When does a Dirac level dive? Critical couplings of the softened Coulomb field 1/√(r² + 1) in two dimensions

In the continuum in two dimensions (ħ = c = 1, unit mass), the radial Dirac equations are G′ + κG/r = (1 + E − V)F and F′ − κF/r = (1 − E + V)G. Here V = −ζf, with f = 1/√(r² + 1). For κ = −1/2, 1/2 and −3/2, bound the ζ at which the lowest level reaches the lower continuum, E = −1. Errors are relative to that ζ.

Bounds are rounded outwards (lower ones down, upper ones up). Errors come from the printed numbers.

At E = −1, eliminating F leaves the form ∫[(G′ + κG/r)²/(ζf) + (2 − ζf)G²] dr, which is positive until the level dives. Completing the square with any y(r) gives ζ ≥ inf L, where L = (2 + y′ − 2κy/r)/((1 + y²)f). Setting the form to zero for a trial G, with averages in G², gives ζ ≤ (1 + √(1 + PK))/P, with P = ⟨f⟩ and K = ⟨(G′/G + κ/r)²/f⟩. From a simple start, and with coefficients from convex optimization, each step adds the term that does best and can be rounded and proved in interval arithmetic, with near ties going to the shorter formula. A few of the others, picked by rank, are compared with it, using unrounded and uncertified optima. The tables give L at a few radii, the lower bound's error, and the time to round and prove it. Errors are measured from the middle of a validated node count's interval.

Take κ = −1/2.
1. With y = 0.4, L = (2 + 0.4/r)/(1.16f) ≥ 2.68, tightest at r ≈ 0.59.
2. Adding r/√(4 + r²) removes 97% of the error. That gain would be 98% as large with ln(1 + 0.5r) and 37% with r/(1 + r²). With y = 0.0009 + 1.236r/√(4 + r²), y′ + y/r = 0.0009/r + 1.236(8 + r²)/(4 + r²)^(3/2) and L ≥ 3.242, tightest at r ≈ 0.21 and 1.0.
A node count gives 3.2572 < ζ < 3.2573.
step | L(0.08) | L(0.33) | L(0.7) | L(1.3) | L(2) | error | time
1 | 6.05 | 2.92 | 2.71 | 3.26 | 4.24 | 18% | 10 ms
2 | 3.247 | 3.244 | 3.246 | 3.250 | 3.364 | 0.47% | 60 ms
G = √r e^(−1.1r) has P ≈ 0.760585 and K = ⟨1.1²/f⟩ ≈ 1.71801, so ζ ≤ 3.312 (1.7%). G = √r e^(−0.62r²) has P ≈ 0.786409 and K = ⟨(1.24r)²/f⟩ ≈ 1.96223, so ζ ≤ 3.300 (1.3%).

Take κ = 1/2.
1. With y = −0.4, L = (2 + 0.4/r)/(1.16f) ≥ 2.68, tightest at r ≈ 0.58.
2. Adding 1/√r removes 94% of the error. That gain would be 96% as large with 1/(0.2 + r). With y = 1.43 − 1.547/√r, y′ − y/r = −1.43/r + 2.3205/r^(3/2) and L ≥ 4.018, tightest at r ≈ 0.34 and 1.2.
3. Adding e^(−2r) removes 63% of the error. That gain would be 92% as large with r/(0.2 + r). With y = 2 − 2.27/√r + 1.22e^(−2r), y′ − y/r = −2/r + 3.405/r^(3/2) − 1.22(1/r + 2)e^(−2r) and L ≥ 4.069, tightest at r ≈ 0.20 and 1.1.
A node count gives 4.09948 < ζ < 4.09949.
step | L(0.1) | L(0.42) | L(0.87) | L(1.5) | L(3) | error | time
1 | 5.20 | 2.76 | 2.81 | 3.52 | 5.82 | 35% | 10 ms
2 | 4.727 | 4.031 | 4.051 | 4.051 | 4.836 | 2.0% | 80 ms
3 | 4.228 | 4.133 | 4.075 | 4.076 | 4.235 | 0.74% | 0.1 s
G = r^(3/2) e^(−1.6r) has P ≈ 0.655060 and K = ⟨(2/r − 1.6)²/f⟩ ≈ 2.90040, so ζ ≤ 4.127 (0.67%). G = r² e^(−2.1r) has P ≈ 0.666103 and K = ⟨(2.5/r − 2.1)²/f⟩ ≈ 3.01534, so ζ ≤ 4.1053 (0.14%).

Take κ = −3/2.
1. With y = 0.6, L = (2 + 1.8/r)/(1.36f) ≥ 3.94, tightest at r ≈ 0.97.
2. Adding r e^(−0.2r) removes 97% of the error. That gain would be 98% as large with r/(5 + r). The constant drops out. With y = 0.67r e^(−0.2r), y′ + 3y/r = 0.134(20 − r)e^(−0.2r) and L ≥ 4.44, tightest at r ≈ 0.96.
3. Adding r/(0.5 + r) removes 69% of the error. That gain would be 99% as large with r/(0.25 + r²). With y = 0.704r e^(−0.2r) − 0.0424r/(0.5 + r), y′ + 3y/r = 0.1408(20 − r)e^(−0.2r) − 0.1696(2 + 3r)/(1 + 2r)² and L ≥ 4.4519, tightest at r ≈ 0.66 and 1.6.
A node count gives 4.45726 < ζ < 4.45727.
step | L(0.3) | L(0.62) | L(1) | L(1.6) | L(3) | error | time
1 | 6.14 | 4.24 | 3.95 | 4.34 | 6.05 | 12% | 9 ms
2 | 4.522 | 4.453 | 4.440 | 4.453 | 4.636 | 0.39% | 40 ms
3 | 4.4652 | 4.4521 | 4.4544 | 4.4520 | 4.582 | 0.12% | 90 ms
G = r^(3/2) e^(−1.7r) has P ≈ 0.674353 and K = ⟨1.7²/f⟩ ≈ 4.58670, so ζ ≤ 4.484 (0.60%). G = r² e^(−2.2r) has P ≈ 0.681182 and K = ⟨(0.5/r − 2.2)²/f⟩ ≈ 4.63586, so ζ ≤ 4.4615 (0.095%).

The local and trial bounds alone prove that κ = −1/2 dives before κ = 1/2, and prove that κ = 1/2 dives before κ = −3/2.